A quantum dot of 18 unit cubes in three layers

Layer 1:
· · · A ·
B C D E ·
F G H I ·
· · · · ·

Layer 2:
· · · · ·
· J K L ·
· M N O P
· · Q · ·

Layer 3:
· · · · ·
· · · R ·
· · · · ·
· · · · ·

Layers are stacked along z, with x to the right and y up the page. Bound the lowest eigenvalue λ of the continuum −∇² in the union of A to R, with ψ = 0 on its surface. How much does λ rise when one cube is removed?

Bounds, including those on each rise, are rounded outwards (lower ones down, upper ones up). Gaps and rises come from the printed bounds.

Enlarging the dot lowers λ, so the enclosing 5×4×3 box gives λ ≥ π²(1/25 + 1/16 + 1/9) ≥ 2.108. The ball of the same volume 18, with a radius just under 1.6258, lies lower too (Faber–Krahn), so λ ≥ π²/1.6258² ≥ 3.733. Along a wall-to-wall chord of length ℓ, the kinetic energy is at least π²/ℓ² per unit probability. Summed over the axis-parallel chords through a point, 1/ℓ² is 1/16 + 1/9 + 1/9 = 41/144 in E; 1/16 + 1/9 + 1/4 = 61/144 in I and N; 1/9 + 1/9 + 1/4 = 17/36 in K and L; 1/16 + 1/4 + 1/4 = 9/16 in C, D, G, H, M and O; 1/9 + 1/4 + 1/4 = 11/18 in J; 1/16 + 1/4 + 1 = 21/16 in B and F; and no less in A, P, Q and R. So λ ≥ 41π²/144 ≥ 2.810.

A plane section, which costs at least its own lowest level (certified separately), can replace two of the chords. Each cube then pays for its section and for the chord normal to it.

normal | sections and their lower bounds | a cheapest cube | λ ≥
x | AEILOR 4.47; DHKNQ 4.69; CGJM 4.93; BF 12.33; P 19.73 | E: 4.47 + π²/16 | 5.08
y | BCDEJKLR 3.41; FGHIMNOP 3.43; A, Q 19.73 | E: 3.41 + π²/9 | 4.50
z | ABCDEFGHI 3.04; JKLMNOPQ 3.20; R 19.73 | E: 3.04 + π²/9 | 4.13

The inscribed 3×2×2 box CDEGHIJKLMNO gives λ ≤ 11π²/18 ≤ 6.032. A better trial state mixes the normalized ground states of four boxes, each extended by zero: u₁ on CDEGHIJKLMNO (3×2×2, level 6.032), u₂ on BCDEFGHI (4×2×1, level 12.96), u₃ on ELR (1×1×3, level 20.84) and u₄ on KNQ (1×3×1, level 20.84). Where they overlap, (∫uᵢuⱼ, ∫∇uᵢ·∇uⱼ) is (0.534, 2.97) for u₁u₂; (0.174, 0.812) for u₁u₃; (0.348, 1.63) for u₁u₄; (0.0516, 0.216) for u₂u₃. These are rounded to the safe side, and ψ = 50u₁ + 2u₂ + u₃ + 2u₄ has ∫ψ² ≥ 2703.0064 and ∫|∇ψ|² ≤ 16238.104, so λ ≤ 6.008.

Hersch's method gives each shared face its own number p, and adds p∫ψ² over that face to the energy on one side and −p∫ψ² on the other, which changes nothing in total. Each cube then separates into intervals with these Robin coefficients at their ends (∞ at walls), and λ is at least the lowest cube's level. The table gives each interval's two coefficients and its ground state, with rounded constants and coordinates measured within the cube, and adds up the exact levels, each rounded down.

cube | x ends: ground state | y | z | level ≥
A | (∞, ∞): sin(πx) | (−3.75, ∞): sinh(3.75(1−y)) | (∞, ∞): sin(πz) | 9.86 − 14.04 + 9.86 = 5.68
B | (∞, −2.6): sinh(2.57x) | (−0.01, ∞): sin(1.56(1−y)) | (∞, ∞): sin(πz) | −6.61 + 2.44 + 9.86 = 5.69
C | (2.6, −0.52): sin(0.652x + 0.25) | (−0.05, ∞): sin(1.54(1−y)) | (∞, 0.22): sin(1.70z) | 0.42 + 2.36 + 2.88 = 5.66
D | (0.52, 0.4): cos(0.922x − 0.51) | (−0.05, ∞): sin(1.54(1−y)) | (∞, −0.01): sin(1.56z) | 0.85 + 2.36 + 2.44 = 5.65
E | (−0.4, ∞): sin(1.26(1−x)) | (−0.1, 3.75): sin(1.18(1−y) + 0.31) | (∞, 0.11): sin(1.64z) | 1.59 + 1.39 + 2.68 = 5.66
F | (∞, −2.61): sinh(2.58x) | (∞, 0.01): sin(1.58y) | (∞, ∞): sin(πz) | −6.66 + 2.48 + 9.86 = 5.68
G | (2.61, −0.57): sin(0.571x + 0.22) | (∞, 0.05): sin(1.60y) | (∞, 0.16): sin(1.67z) | 0.32 + 2.56 + 2.77 = 5.65
H | (0.57, 0.58): cos(1.02x − 0.51) | (∞, 0.05): sin(1.60y) | (∞, −0.2): sin(1.43z) | 1.04 + 2.56 + 2.05 = 5.65
I | (−0.58, ∞): sin(1.08(1−x)) | (∞, 0.1): sin(1.63y) | (∞, −0.29): sin(1.36z) | 1.15 + 2.66 + 1.85 = 5.66
J | (∞, −0.47): sin(1.20x) | (−0.11, ∞): sin(1.50(1−y)) | (−0.22, ∞): sin(1.42(1−z)) | 1.43 + 2.24 + 2.00 = 5.67
K | (0.47, 0.3): cos(0.847x − 0.51) | (0, ∞): cos(πy/2) | (0.01, ∞): sin(1.58(1−z)) | 0.71 + 2.46 + 2.48 = 5.65
L | (−0.3, ∞): sin(1.35(1−x)) | (0, ∞): cos(πy/2) | (−0.11, 3.75): sin(1.17(1−z) + 0.30) | 1.82 + 2.46 + 1.37 = 5.65
M | (∞, −0.7): sin(0.921x) | (∞, 0.11): sin(1.64y) | (−0.16, ∞): sin(1.46(1−z)) | 0.84 + 2.68 + 2.13 = 5.65
N | (0.7, 0.71): cos(1.12x − 0.56) | (3.75, 0): cos(1.25(1−y)) | (0.2, ∞): sin(1.69(1−z)) | 1.25 + 1.56 + 2.85 = 5.66
O | (−0.71, 3.75): sin(0.432(1−x) + 0.11) | (∞, 0): sin(πy/2) | (0.29, ∞): sin(1.74(1−z)) | 0.18 + 2.46 + 3.01 = 5.65
P | (−3.75, ∞): sinh(3.75(1−x)) | (∞, ∞): sin(πy) | (∞, ∞): sin(πz) | −14.04 + 9.86 + 9.86 = 5.68
Q | (∞, ∞): sin(πx) | (∞, −3.75): sinh(3.75y) | (∞, ∞): sin(πz) | 9.86 − 14.04 + 9.86 = 5.68
R | (∞, ∞): sin(πx) | (∞, ∞): sin(πy) | (−3.75, ∞): sinh(3.75(1−z)) | 9.86 + 9.86 − 14.04 = 5.68

Hence λ ≥ 5.65, set by D, G, H, K, L, M and O, which beats the planes' 5.08. Subdividing tightens this. Each row below uses the optimal p on its grid for the lower bound, and Rayleigh–Ritz with piecewise triquadratic functions for the upper one. Graded parts grow as 1:3:5 from both ends.

parts per side | numbers p | functions | lower | upper | gap/upper | time
1 | 27 | 59 | 5.67 | 5.91 | 4.1% | 10 ms
2 equal | 324 | 767 | 5.72 | 5.85 | 2.2% | 70 ms
4 equal | 3024 | 7583 | 5.772 | 5.831 | 1.0% | 1.2 s
4 graded | 3024 | 7583 | 5.789 | 5.827 | 0.65% | 1.2 s
6 graded | 10692 | 27359 | 5.805 | 5.825 | 0.34% | 12 s

Removing a cube can only raise λ. The same method encloses the new level, here for seven of the cubes, favouring the well-occupied ones, beside the (uncertified) probability that each held before. Rises are measured from [5.805, 5.825].

removed | probability | lower | upper | rise
C | 5.4% | 6.607 | 6.699 | 13% to 16%
D | 14% | 8.77 | 9.07 | 50% to 57%
E, which cuts off A | 4.9% | 6.594 | 6.679 | 13% to 16%
H | 15% | 8.93 | 9.22 | 53% to 59%
K | 14% | 8.83 | 9.12 | 51% to 58%
L, which cuts off R | 5.2% | 6.612 | 6.693 | 13% to 16%
N, which cuts off Q | 16% | 8.93 | 9.19 | 53% to 59%